Energy bounds for the spin-½ XXZ chain with bonds from the substitution A → ABB, B → AA

An infinite chain has spins Sₙ of length ½ (ħ = 1). A bond of type A adds 0.5 (SˣₙSˣₙ₊₁ + SʸₙSʸₙ₊₁) + SᶻₙSᶻₙ₊₁ to H, and one of type B adds SˣₙSˣₙ₊₁ + SʸₙSʸₙ₊₁ + 2 SᶻₙSᶻₙ₊₁. The letters are those of the infinite word that A → ABB, B → AA generates. Bound the ground-state energy per site, e.

Bounds are rounded outwards (lower ones down, upper ones up). Gaps come from the printed bounds.

The word begins ABBAAAAABBABBABBABBABBAA. The letter counts transform by [[1, 2], [2, 0]], with leading eigenvalue (1 + √17)/2, so A and B have frequencies (−3 + √17)/2 and (5 − √17)/2. Counting longer words in the substituted ones gives theirs likewise. Share each term equally among the windows of three spins that hold it. H is the sum of the windows' operators, so e is at least the mean of their lowest levels.

bonds | frequency | operator | lowest level
AA | (−11 + 3√17)/4 | 0.25 (Sˣ₁Sˣ₂ + Sʸ₁Sʸ₂) + 0.5 Sᶻ₁Sᶻ₂ + 0.25 (Sˣ₂Sˣ₃ + Sʸ₂Sʸ₃) + 0.5 Sᶻ₂Sᶻ₃ | −(1 + √3)/8 ≈ −0.3415
AB | (5 − √17)/4 | 0.25 (Sˣ₁Sˣ₂ + Sʸ₁Sʸ₂) + 0.5 Sᶻ₁Sᶻ₂ + 0.5 (Sˣ₂Sˣ₃ + Sʸ₂Sʸ₃) + Sᶻ₂Sᶻ₃ | −(3 + √33)/16 ≈ −0.5465
BA | (5 − √17)/4 | 0.5 (Sˣ₁Sˣ₂ + Sʸ₁Sʸ₂) + Sᶻ₁Sᶻ₂ + 0.25 (Sˣ₂Sˣ₃ + Sʸ₂Sʸ₃) + 0.5 Sᶻ₂Sᶻ₃ | −(3 + √33)/16 ≈ −0.5465
BB | (5 − √17)/4 | 0.5 (Sˣ₁Sˣ₂ + Sʸ₁Sʸ₂) + Sᶻ₁Sᶻ₂ + 0.5 (Sˣ₂Sˣ₃ + Sʸ₂Sʸ₃) + Sᶻ₂Sᶻ₃ | −(1 + √3)/4 ≈ −0.6830

So e ≥ −0.5063.

On four spins equal shares give −0.5295. Shares may depend on the word, if they still add up along the chain. These optimized and rounded ones do better:

bonds | frequency | operator | lowest level
AAA | (−33 + 9√17)/16 | 0.1 (Sˣ₁Sˣ₂ + Sʸ₁Sʸ₂) + 0.3 Sᶻ₁Sᶻ₂ + 0.3 (Sˣ₂Sˣ₃ + Sʸ₂Sʸ₃) + 0.4 Sᶻ₂Sᶻ₃ + 0.1 (Sˣ₃Sˣ₄ + Sʸ₃Sʸ₄) + 0.3 Sᶻ₃Sᶻ₄ | −0.3417
AAB | (−11 + 3√17)/16 | 0.1 (Sˣ₁Sˣ₂ + Sʸ₁Sʸ₂) + 0.3 Sᶻ₁Sᶻ₂ + 0.4 (Sˣ₂Sˣ₃ + Sʸ₂Sʸ₃) + 0.6 Sᶻ₂Sᶻ₃ + 0.2 (Sˣ₃Sˣ₄ + Sʸ₃Sʸ₄) + 0.4 Sᶻ₃Sᶻ₄ | −0.4594
ABB | (5 − √17)/4 | 0.1 Sᶻ₁Sᶻ₂ + 0.4 (Sˣ₂Sˣ₃ + Sʸ₂Sʸ₃) + 0.8 Sᶻ₂Sᶻ₃ + 0.4 (Sˣ₃Sˣ₄ + Sʸ₃Sʸ₄) + 0.8 Sᶻ₃Sᶻ₄ | −0.5665
BAA | (−11 + 3√17)/16 | 0.2 (Sˣ₁Sˣ₂ + Sʸ₁Sʸ₂) + 0.4 Sᶻ₁Sᶻ₂ + 0.4 (Sˣ₂Sˣ₃ + Sʸ₂Sʸ₃) + 0.6 Sᶻ₂Sᶻ₃ + 0.1 (Sˣ₃Sˣ₄ + Sʸ₃Sʸ₄) + 0.3 Sᶻ₃Sᶻ₄ | −0.4594
BAB | (31 − 7√17)/16 | 0.2 (Sˣ₁Sˣ₂ + Sʸ₁Sʸ₂) + 0.4 Sᶻ₁Sᶻ₂ + 0.5 (Sˣ₂Sˣ₃ + Sʸ₂Sʸ₃) + 0.8 Sᶻ₂Sᶻ₃ + 0.2 (Sˣ₃Sˣ₄ + Sʸ₃Sʸ₄) + 0.4 Sᶻ₃Sᶻ₄ | −(4 + √57)/20 ≈ −0.5775
BBA | (5 − √17)/4 | 0.4 (Sˣ₁Sˣ₂ + Sʸ₁Sʸ₂) + 0.8 Sᶻ₁Sᶻ₂ + 0.4 (Sˣ₂Sˣ₃ + Sʸ₂Sʸ₃) + 0.8 Sᶻ₂Sᶻ₃ + 0.1 Sᶻ₃Sᶻ₄ | −0.5665

So e ≥ −0.4920.

From above, cut the chain into blocks in symmetrized ground states, so that cut bonds average to zero. For example, open blocks have ground energies −0.500 for A, −1.000 for B, −1.093 for AAA, −1.561 for AAB, −1.750 for ABB and −2.045 for BAB. Optimized cuts give e ≤ −0.359 for blocks of up to 2 spins, −0.404 for 4, −0.425 for 6, −0.428 for 8, −0.433 for 10, −0.436 for 12 and −0.438 for 14. With up to six, the main blocks are BBABB (40% of the spins), BBAAA (18%) and AAA (12%). After 7 substitutions A and B become blocks of 803 and 622 spins that tile the chain with the frequencies of A and B. On them, matrix-product states of bond dimension 16 have energies of at most −364.36 and −275.69, so the mean energy over the mean length gives e ≤ −0.449.

In the optimized lower bounds below, each window may pass to the next any operator on their common spins, which can beat the shares printed above. A gap is the distance to −0.449, as a fraction of |e| ≈ 0.449.

spins | words | equal shares | gap | optimized | gap | time
3 | 4 | −0.5063 | 13% | −0.5063 | 13% | 0.2 s
4 | 6 | −0.5295 | 18% | −0.492 | 9.6% | 0.4 s
5 | 8 | −0.486 | 8.2% | −0.467 | 4.0% | 1 s
6 | 10 | −0.495 | 10% | −0.466 | 3.8% | 2 s

Hence −0.466 ≤ e ≤ −0.449. The lower bound comes from the optimized windows of six spins in this table, by a separate certificate that is not printed.